Particular solutions in a notched pentagon

The vertices are A(0, 0), B(3, 0), C(4, 2), D(2, 1) and E(2, 3), anticlockwise. Enclose the lowest eigenvalues of the continuum −∇² with hard walls.

Bounds are rounded outwards (lower ones down, upper ones up), and the relative error ε is rounded up.

In polar coordinates about a corner, with θ = 0 on the next side and continuous across the polygon, write [ν] = J_ν(2.67r) sin νθ. If ν is a multiple of 180°/angle, this vanishes on both adjacent sides. The sum u of the terms below solves −∇²u = 2.67²u exactly, and is fitted to be small on the walls. Every fit starts from an accurate finite-element estimate of the level.

corner | angle | terms | r, θ at (1.4, 0.8) | value there
A | 56.31° | −0.01[3.197] | 1.612, 29.7° | −0.0042
B | 116.57° | 0.01[1.544] − 0.01[3.088] + 0.02[4.633] | 1.789, 90.0° | 0.0083
C | 36.87° | −0.04[4.882] | 2.864, −1.8° | 0.0014
D | 296.57° | 1.36[0.607] + 0.27[1.214] + 0.02[1.821] − 0.58[2.428] − 0.09[3.035] + 0.7[3.642] + 0.44[4.249] − 0.27[4.856] + 0.11[5.463] | 0.6325, 108.4° | 0.9930
E | 33.69° | none | 2.280, 18.4° | 0

side | u at its midpoint, corner by corner | proved bound on its size along the side
AB | −0.001 + 0.002 = 0.001 | 0.030
BC | 0.001 − 0.015 = −0.014 | 0.026
CD | 0.0023 + 0.0002 = 0.0025 | 0.0026
DE | 0.0013 − 0.0106 + 0.0098 = 0.0005 | 0.012
EA | −0.002 + 0.005 + 0.002 = 0.005 | 0.048

On the disc of radius 0.6 about (1.4, 0.8), the angular mean of u is 0.999 J₀(2.67r), whose square integrates to 0.999²π×0.6²(J₀² + J₁²), with J₀ = 0.454 and J₁ = 0.570 at the rim. So ‖u‖ ≥ 0.774. Then ε = (wall maximum)√area/‖u‖ ≤ 0.048√5/0.774 ≤ 0.14, and Moler–Payne puts a level between 2.67²/(1 ± ε), in [6.25, 8.29]. It is λ₁, since finite elements prove λ₂ ≥ 10.4. Longer sums, with the wavenumber refitted, give:

terms | relative error ε | lower | upper | time
16 | 0.11 | 6.42 | 8.02 | 0.1 s
24 | 0.018 | 7.04 | 7.31 | 0.3 s
32 | 0.0015 | 7.164 | 7.186 | 0.4 s
40 | 0.00021 | 7.1735 | 7.1766 | 0.4 s
48 | 7.9×10⁻⁵ | 7.1744 | 7.1757 | 0.5 s

With one corner left out and all 32 terms placed at the others, ε is useless without D (ν = 0.607), 0.016 without A (ν = 3.197), 0.011 without B (ν = 1.544), 0.0017 without E (ν = 5.343) and 0.0016 without C (ν = 4.882).

Higher levels are enclosed in the same way, and numbered by finite-element bounds on their neighbours.

level | the one before ≤ | the next ≥ | ε, 48 terms | enclosure
2 | 7.18 | 15.9 | 2.9×10⁻⁵ | 10.58286 to 10.58349
3 | 10.6 | 16.6 | 0.00011 | 16.2014 to 16.2051
4 | 16.3 | 22.5 | 0.00019 | 16.9482 to 16.9548